Ground-state bootstrap of two coupled Kerr oscillators

Bosonic modes a and b have, with no cut-off on the number of quanta,
  H = a†²a² + b†²b² − (a†b† + ab).
Bound its lowest eigenvalue E₀ on both sides.

Bounds, including derived ones, are rounded outwards (lower ones down, upper ones up). Widths and growth factors come from the printed numbers, and keep two significant digits.

H conserves a†a − b†b. Means are taken in a ground state, averaged over all phase rotations that fix H, (a, b) → (b, a) and complex conjugation, so they are real. The equations of motion are
  [a, H] = 2a†a² − b†
  [b, H] = 2b†b² − a†
Stationarity, ⟨[O, H]⟩ = 0, gives
  O = ab: 2⟨a†a²b⟩ + 2⟨b†ab²⟩ − ⟨a†a⟩ − ⟨b†b⟩ − 1 = 0
No operator lowers the ground energy, so ⟨O†[H, O]⟩ ≥ 0:
  O = a: −2⟨a†²a²⟩ + ⟨ab⟩ ≥ 0
  O = a†: 2⟨a†²a²⟩ + 4⟨a†a⟩ − ⟨ab⟩ ≥ 0
  O = a†a: ⟨ab⟩ ≥ 0
  O = a†b: 2⟨a†²b†a²b⟩ − 2⟨a†b†²ab²⟩ + ⟨a†a²b⟩ + 4⟨a†b†ab⟩ − ⟨b†ab²⟩ − 2⟨b†²b²⟩ + 2⟨ab⟩ ≥ 0

For a short certificate, H equals −1.54 + Σ v†Gv, where the positive pivots of G's Gaussian elimination show that it is a sum of squares:
  v = (ab, b†b, a†a, a†b†, 1), G = [0.652, 0.2416, 0.1998, −0.0548, −0.986; 0.2416, 0.532, −0.41412, −0.0056, −0.32992; 0.1998, −0.41412, 0.613, −0.037, −0.34862; −0.0548, −0.0056, −0.037, 0.00684, 0.0862; −0.986, −0.32992, −0.34862, 0.0862, 1.51866], pivots ≈ 0.65, 0.44, 0.013, 5.5×10⁻⁴, 0.021
    v†Gv = 0.613a†²a² + 0.1628(a†²b†a + a†a²b) − 0.0548(a†²b†² + a²b²) − 0.1694a†b†ab + 0.236(a†b†²b + b†ab²) + 0.532b†²b² − 0.0774a†a − 0.9424(a†b† + ab) − 0.121b†b + 1.5255
  v = (b², a†b, a†²), G = [0.468, −0.236, 0.0548; −0.236, 0.121, −0.0288; 0.0548, −0.0288, 0.00725], pivots ≈ 0.47, 0.0020, 1.5×10⁻⁴
    v†Gv = 0.00725a†²a² − 0.0288(a†²b†a + a†a²b) + 0.0548(a†²b†² + a²b²) + 0.121a†b†ab − 0.236(a†b†²b + b†ab²) + 0.468b†²b² + 0.029a†a − 0.0576(a†b† + ab) + 0.121b†b + 0.0145
  v = (a², b†a), G = [0.37975, −0.134; −0.134, 0.0484], pivots ≈ 0.38, 0.0011
    v†Gv = 0.37975a†²a² − 0.134(a†²b†a + a†a²b) + 0.0484a†b†ab + 0.0484a†a
So E₀ ≥ −1.54.

By themselves, squares O†O with O above degree 2 add nothing, since their leading terms can't cancel. They count in the rows that impose both ⟨O†O⟩ ≥ 0 and ⟨O†[H, O]⟩ ≥ 0. The table has the least and greatest ⟨H⟩ that the constraints allow, for all O up to a degree, from exactly checked semidefinite duals. The width between them is relative to 1.00, the best upper bound's gain over the best coherent state, whose energy is about −0.5.

constraints | free moments | lower | upper | width | seconds
squares only | 6 | −1.5017 | none | — | 0.03
both, degree 2 | 8 | −1.5017 | −0.633 | 0.87 | 0.06
both, degree 3 | 13 | −1.5016 | −1.261 | 0.24 | 0.1
both, degree 4 | 19 | −1.50000001 | −1.4974 | 0.0026 | 0.3
both, degree 5 | 26 | −1.50000001 | −1.49999999 | 2.0×10⁻⁸ | 1

A trial state with 30 oscillator states a mode gives E₀ ≤ −1.49999999. With constraints left out at degree 4, each bound's distance from the opposite end of the best interval, [−1.50000001, −1.49999999], grows by the factor in brackets:

restriction | lower | upper
O above degree 2 only annihilates | −1.5015 (×75000) | −0.919 (×220)
O above degree 2 has at most one creation operator | −1.50000001 (×1.0) | −1.233 (×100)
no O above degree 2 mixes modes | −1.5012 (×60000) | −0.861 (×250)
⟨O†[H, O]⟩ ≥ 0 only to degree 3, stationarity kept | −1.50000001 (×1.0) | −1.4974 (×1.0)
⟨O†O⟩ only to degree 3 | −1.500027 (×1400) | −1.304 (×75)

With ⟨H⟩ at most the trial state's energy, the constraints bound other means, beside uncertified values.

mean of | certified at degree 4 | an optimum with squares only
a†a | [0.84568, 0.84569] | 0.85
a†²a² | [0.24999, 0.25001] | 0.25
a†b† + ab | [1.99999, 2.00001] | 2.01
a†b†ab | [1.09568, 1.09569] | 1.10

The best coherent state, rounded to a = 0.7 and b = 0.7, gives E₀ ≤ −0.499. On the Fock states |0, 0⟩, |1, 1⟩, |2, 2⟩, |3, 3⟩, |4, 4⟩,
  H = [0, −1, 0, 0, 0; −1, 0, −2, 0, 0; 0, −2, 4, −3, 0; 0, 0, −3, 12, −4; 0, 0, 0, −4, 24],
and the vector (0.67, 1, 0.42, 0.1, 0.02) gives E₀ ≤ −1.49954. The ratio ⟨a†²a²⟩/⟨a†a⟩² is in [0.3495, 0.3496], so the number distribution is narrower than Poisson's. The covariance of a†a and b†b is positive, in [0.38048, 0.38052].